Casimir bounds for spins 5/2 on a heptagonal prism

All 14 sites have spin s = 5/2. H = Σ J Sᵢ·Sⱼ over 21 bonds:
J = 2 on 1–2, 1–7, 2–3, 3–4, 4–5, 5–6, 6–7, 8–9, 8–14, 9–10, 10–11, 11–12, 12–13, 13–14
J = 1 on 1–8, 2–9, 3–10, 4–11, 5–12, 6–13, 7–14
Bound E₀, the lowest of its 7.8×10¹⁰ energies, by splitting H into solvable pieces.

Bounds, including those in the coupled state's steps, are rounded outwards (lower ones down, upper ones up). Gaps, the slack and its shares come from the printed numbers.

If H is a sum of pieces, E₀ is at least the sum of their lowest eigenvalues. S(A) sums the spins on the sites A, so S(A)² = Σ s(s+1) + 2Σ Sᵢ·Sⱼ. Two such spins of sizes a and b, coupled to c (written a ⊗ b → c), have S(A)·S(B) = [c(c+1) − a(a+1) − b(b+1)]/2. Images are under the 28 symmetries generated by (2 7)(3 6)(4 5)(9 14)(10 13)(11 12), (1 2 3 4 5 6 7)(8 9 10 11 12 13 14) and (1 8)(2 9)(3 10)(4 11)(5 12)(6 13)(7 14).

Minimizing each bond, E₀ ≥ −14×2×(5/2)×(5/2 + 1) − 7×(5/2)×(5/2 + 1) = −306.25. That would need S₁·S(2,7,8) = −3×8.75 = −26.25, below its minimum −21.25.

A star is a site with some of its neighbours. A linear program shares the couplings among stars:
  0.5 S₁·S(2,7,8) ≥ −0.5×(5/2)×(15/2 + 1) = −10.625 [14 images]
  0.5 S₁·S(2,7) ≥ −0.5×(5/2)×(5 + 1) = −7.5 [14 images]
Pairs in several pieces get their full J: 4×0.5 = 2 on 1–2; 2×0.5 = 1 on 1–8 (and pairs equivalent by symmetry). So E₀ ≥ −14×10.625 − 14×7.5 = −253.75. Bicliques such as S(1,9)·S(2,8) gain nothing.

S(A)², S(B)² and S(A)·S(B) commute, so mixed pieces are solvable too, bonded or not:
  −(3/25) S(1,2)·S(3,4,6,7) + (7/100) S(1,2)² + (1/25) S(3,4,6,7)² is least at 0 ⊗ 0 → 0: −(3/25)×0 + (7/100)×0 + (1/25)×0 = 0 [14 images]
  (37/50) S₁·S(2,7,8) + (3/25) S(2,7,8)² is least at 5/2 ⊗ 15/2 → 5: (37/50)×(−85/4) + (3/25)×(255/4) = −323/40 [14 images]
  −(6/25) S₁·S(8,9,14) + (23/200) S(8,9,14)² is least at 5/2 ⊗ 5/2 → 5: −(6/25)×(25/4) + (23/200)×(35/4) = −79/160 [14 images]
  −(7/100) S₁·S₃ ≥ −(7/100)×(5/2)×(5/2) = −7/16 [14 images]
Pairs in several pieces get their full J: 2×37/50 + 2×23/100 + 7/50 + 2×2/25 − 2×3/25 = 2 on 1–2; 6/25 + 23/100 + 2/25 − 7/100 − 4×3/25 = 0 on 1–3; 3×2/25 − 2×3/25 = 0 on 1–4; 2×37/50 − 2×6/25 = 1 on 1–8; 2×6/25 − 2×6/25 = 0 on 1–9 (and pairs equivalent by symmetry). Subtract the squares' s(s+1) terms, (1407/100)×(35/4) = 9849/80. So E₀ ≥ −14×323/40 − 14×79/160 − 14×7/16 − 9849/80 = −1246/5.

Any state's mean energy bounds E₀ from above. A collinear state with 2, 4, 6, 7, 8, 10, 12 down frustrates 6–7, 13–14 and gives −12×12.5 − 7×6.25 + 2×12.5 = −168.75. In a coupled state Sᵢ acts as gᵢS(A) (projection theorem), with g = 1 at first. Joining A to B adds the energy K times the product S(A)·S(B), where K = Σ J gᵢgⱼ over the bonds between them:
  Align S(2,8) to 5: g = 1/2.
  Align S(3,9) to 5: g = 1/2.
  Align S(4,10) to 5: g = 1/2.
  Align S(5,11) to 5: g = 1/2.
  Align S(6,12) to 5: g = 1/2.
  Align S(7,13) to 5: g = 1/2.
  S(7,13) with S₁₄, 5 ⊗ 5/2 → 5/2: product (8.75 − 30 − 8.75)/2 = −15, K = 1×(1/2) + 2×(1/2) = 1.5, energy −22.5; g scales by (30 − 15)/8.75 = 12/7 and −5/7.
  S(6,12) with S(7,13,14), 5 ⊗ 5/2 → 5/2: product (8.75 − 30 − 8.75)/2 = −15, K = 2×2×(1/2)×(6/7) + 1×(1/2)×(6/7) = 15/7, energy −225/7; g scales by (30 − 15)/8.75 = 12/7 and −5/7.
  S(5,11) with S(6,7,12,13,14), 5 ⊗ 5/2 → 5/2: product (8.75 − 30 − 8.75)/2 = −15, K = 2×2×(1/2)×(6/7) + 1×(1/2)×(6/7) = 15/7, energy −225/7; g scales by (30 − 15)/8.75 = 12/7 and −5/7.
  S(4,10) with S(5,6,7,11,12,13,14), 5 ⊗ 5/2 → 5/2: product (8.75 − 30 − 8.75)/2 = −15, K = 2×2×(1/2)×(6/7) + 1×(1/2)×(6/7) = 15/7, energy −225/7; g scales by (30 − 15)/8.75 = 12/7 and −5/7.
  S(3,9) with S(4,5,6,7,10…14), 5 ⊗ 5/2 → 5/2: product (8.75 − 30 − 8.75)/2 = −15, K = 2×2×(1/2)×(6/7) + 1×(1/2)×(6/7) = 15/7, energy −225/7; g scales by (30 − 15)/8.75 = 12/7 and −5/7.
  S₁ with S(3…7,9…14), 5/2 ⊗ 5/2 → 5: product (30 − 8.75 − 8.75)/2 = 6.25, K = 2×(3750/16807) < 0.4463, energy < 2.790; g scales by 1/2 and 1/2.
  S(1,3…7,9…14) with S(2,8), 5 ⊗ 5 → 0: product (0 − 30 − 30)/2 = −30, K = 2×(1/2)×(1/2) + 1×(1/2)×(1/2) + 2×2×(3/7)×(1/2) + 1×(3/7)×(1/2) + 2×(−3125/33614)×(1/2) > 1.72846, energy < −51.853.
So E₀ ≤ −22.5 − 4×225/7 + 2.790 − 51.853 < −200.13, with S = 0.

method | certified E₀ | relative gap to −226.89
21 bonds | ≥ −306.25 | 35%
+ 56 stars | ≥ −253.75 | 12%
+ 7 bicliques | ≥ −253.75 | 12%
56 pieces as above | ≥ −249.20 | 9.8%
best mixed pieces found on pairs, ≤ 6 connected sites, stars or bicliques (<0.1 s) | ≥ −248.08 | 9.3%
SDP, ⟨O†O⟩ ≥ 0 for O linear in the spins (7 moments, <0.1 s) | ≥ −281.99 | 24%
SDP, O quadratic (194 moments, 0.4 s) | ≥ −229.35 | 1.1%
collinear | ≤ −168.75 | 26%
coupled | ≤ −200.13 | 12%
matrix-product state (80 multiplets kept, S = 0, 4 s) | ≤ −226.89 | 0

Uncertified ⟨Sᵢ·Sⱼ⟩, averaged over images, in the matrix-product state (coupled state in brackets): −6.47 (−5.46) on 1–2, −6.52 (−6.73) on 1–8. The last split's slack, −226.89 + 249.2 = 22.31, divides among its pieces by how far their means in that state (from unrounded correlations) exceed their minima:
piece | mean | minimum | share with images
−0.12 S(1,2)·S(3,4,6,7) + 0.07 S(1,2)² + 0.04 S(3,4,6,7)² | 0.747 | 0 | 47%
−0.24 S₁·S(8,9,14) + 0.115 S(8,9,14)² | −0.10 | −79/160 | 25%
0.74 S₁·S(2,7,8) + 0.12 S(2,7,8)² | −7.80 | −8.075 | 17%
−0.07 S₁·S₃ | −0.26 | −0.4375 | 11%